Replacing the long-range repulsion in a 12-dot piece of the triangular lattice by a short-range lower bound

The dots, with one orbital each, lie on a triangular grid:

 1   2       3   4
   5   6   7   8
 9  10      11  12

The 19 nearest-neighbour bonds are 1–2, 3–4, 5–6–7–8, 9–10, 11–12, 1–5, 2–5, 2–6, 3–7, 3–8, 4–8, 5–9, 5–10, 6–10, 7–11, 8–11 and 8–12. The Hamiltonian is H = −t Σ hᵢⱼ + U Σ nᵢ↑nᵢ↓ + Σ Vᵢⱼnᵢnⱼ, where hᵢⱼ = Σσ (c†ᵢσ cⱼσ + h.c.) hops along a bond. Here t = 1 and U = 8, so energies are in units of t. The last sum has each pair of dots once. At r spacings apart, Vᵢⱼ is 1.6/r rounded to 0.01.

E₀ is the lowest energy of this finite extended Hubbard model with four electrons. How much of the repulsion can a short-range model keep, while staying below it as an operator?

Bounds are rounded outwards (lower ones down, upper ones up), and the uniform repulsion W is rounded down. Errors come from the printed numbers.

Up to one-body terms the repulsion is ½Σᵢⱼ Vᵢⱼnᵢnⱼ, with Vᵢᵢ = U. Its rows for inequivalent dots are:
dot 1: 8.00, 1.60, 0.53, 0.40, 1.60, 0.92, 0.60, 0.44, 0.92, 0.80, 0.46, 0.37
dot 2: 1.60, 8.00, 0.80, 0.53, 1.60, 1.60, 0.92, 0.60, 0.80, 0.92, 0.60, 0.46
dot 5: 1.60, 1.60, 0.60, 0.44, 8.00, 1.60, 0.80, 0.53, 1.60, 1.60, 0.60, 0.44
dot 6: 0.92, 1.60, 0.92, 0.60, 1.60, 8.00, 1.60, 0.80, 0.92, 1.60, 0.92, 0.60

Put xᵢ = nᵢ − ρᵢ, with ρ = (0.28, 0.33, 0.33, 0.28, 0.49, 0.29, 0.29, 0.49, 0.28, 0.33, 0.33, 0.28) rounded from the symmetry-averaged density of H's numerical ground state and adjusted so that Σxᵢ = 0; all eigenvalues below are on such neutral vectors. If V − W is positive semidefinite on them, dropping ½x·(V − W)x can only lower the energy. This is Onsager's argument, and it leaves the repulsion W and a one-body potential. The simpler model's ground state, tried in the full H, also gives an upper bound. A uniform on-site W can be as large as V's least eigenvalue, 5.741, whose charge pattern is (0.16, −0.21, 0.21, −0.16, −0.23, 0.56, −0.56, 0.23, 0.16, −0.21, 0.21, −0.16). With W = 5.74, the dropped term's mean in H's numerical ground state is spread over V's eigenvectors as follows.

eigenvalue v | ⟨x²⟩ along it | ½(v − 5.74)⟨x²⟩
5.741 | 0.2947 | 0.0001
6.023 | 0.3578 | 0.051
6.045 | 0.3126 | 0.048
6.130 | 0.3496 | 0.068
6.230 | 0.2937 | 0.072
6.321 | 0.2890 | 0.084
6.719 | 0.2576 | 0.126
7.693 | 0.2295 | 0.224
7.700 | 0.2093 | 0.205
8.069 | 0.2056 | 0.239
11.056 | 0.0192 | 0.051

A small semidefinite program then chooses, for each of three ranges, a W that is positive semidefinite on neutral vectors and makes that mean nearly least, and V − W ⪰ 0 is checked exactly after rounding. The table has one entry of each symmetry class where some W isn't 0.

dot or pair | V | W on-site | W up to one bond | W up to two bonds
1 | 8.00 | 6.19 | 7.04 | 7.59
2 | 8.00 | 6.15 | 6.87 | 7.19
5 | 8.00 | 5.94 | 7.09 | 7.46
6 | 8.00 | 5.14 | 6.70 | 7.14
1–2 | 1.60 | 0 | 0.73 | 1.07
1–5 | 1.60 | 0 | 0.75 | 1.16
2–5 | 1.60 | 0 | 0.66 | 1.00
2–6 | 1.60 | 0 | 0.49 | 0.83
5–6 | 1.60 | 0 | 0.57 | 0.91
6–7 | 1.60 | 0 | 0.50 | 0.75
1–6 | 0.92 | 0 | 0 | 0.32
1–9 | 0.92 | 0 | 0 | 0.55
1–10 | 0.80 | 0 | 0 | 0.34
2–7 | 0.92 | 0 | 0 | 0.15
2–10 | 0.92 | 0 | 0 | 0.32
5–7 | 0.80 | 0 | 0 | 0.11

Each interacting model's energy is certified by Cholesky factorization in every spin sector, in about 2.3 s. The best determinant found, which breaks spin symmetry with |n↑ − n↓| up to 0.24, gives −5.323, which is 0.985 above the last row's upper bound. Errors are measured from that bound, as shares of this correlation energy.

W | largest eigenvalue of V − W | dropped term's mean in H's state | Σ⟨nᵢ↑nᵢ↓⟩ in the simpler model | E₀ ≥ | E₀ ≤ | lower bound's error
none (Hartree) | 11.06 | 9.258 | 0.34 | −16.230 | −5.075 | 1007%
uniform on-site | 5.32 | 1.168 | 0.12 | −7.514 | −6.268 | 122%
on-site | 5.04 | 0.858 | 0.12 | −7.208 | −6.263 | 91%
up to one bond | 2.13 | 0.183 | 0.10 | −6.495 | −6.305 | 19%
up to two bonds | 0.46 | 0.095 | 0.10 | −6.405 | −6.307 | 9.8%
all of V | 0.00 | 0.000 | 0.10 | −6.309 | −6.308 | –

Cutting V off in the fluctuations x, while keeping the one-body potential, isn't safe. Taking U alone or U and the bonds' Vᵢⱼ as W leaves least eigenvalues of −2.26 and −2.34 in V − W, and gives energies of about −4.330 and −6.058, both above E₀.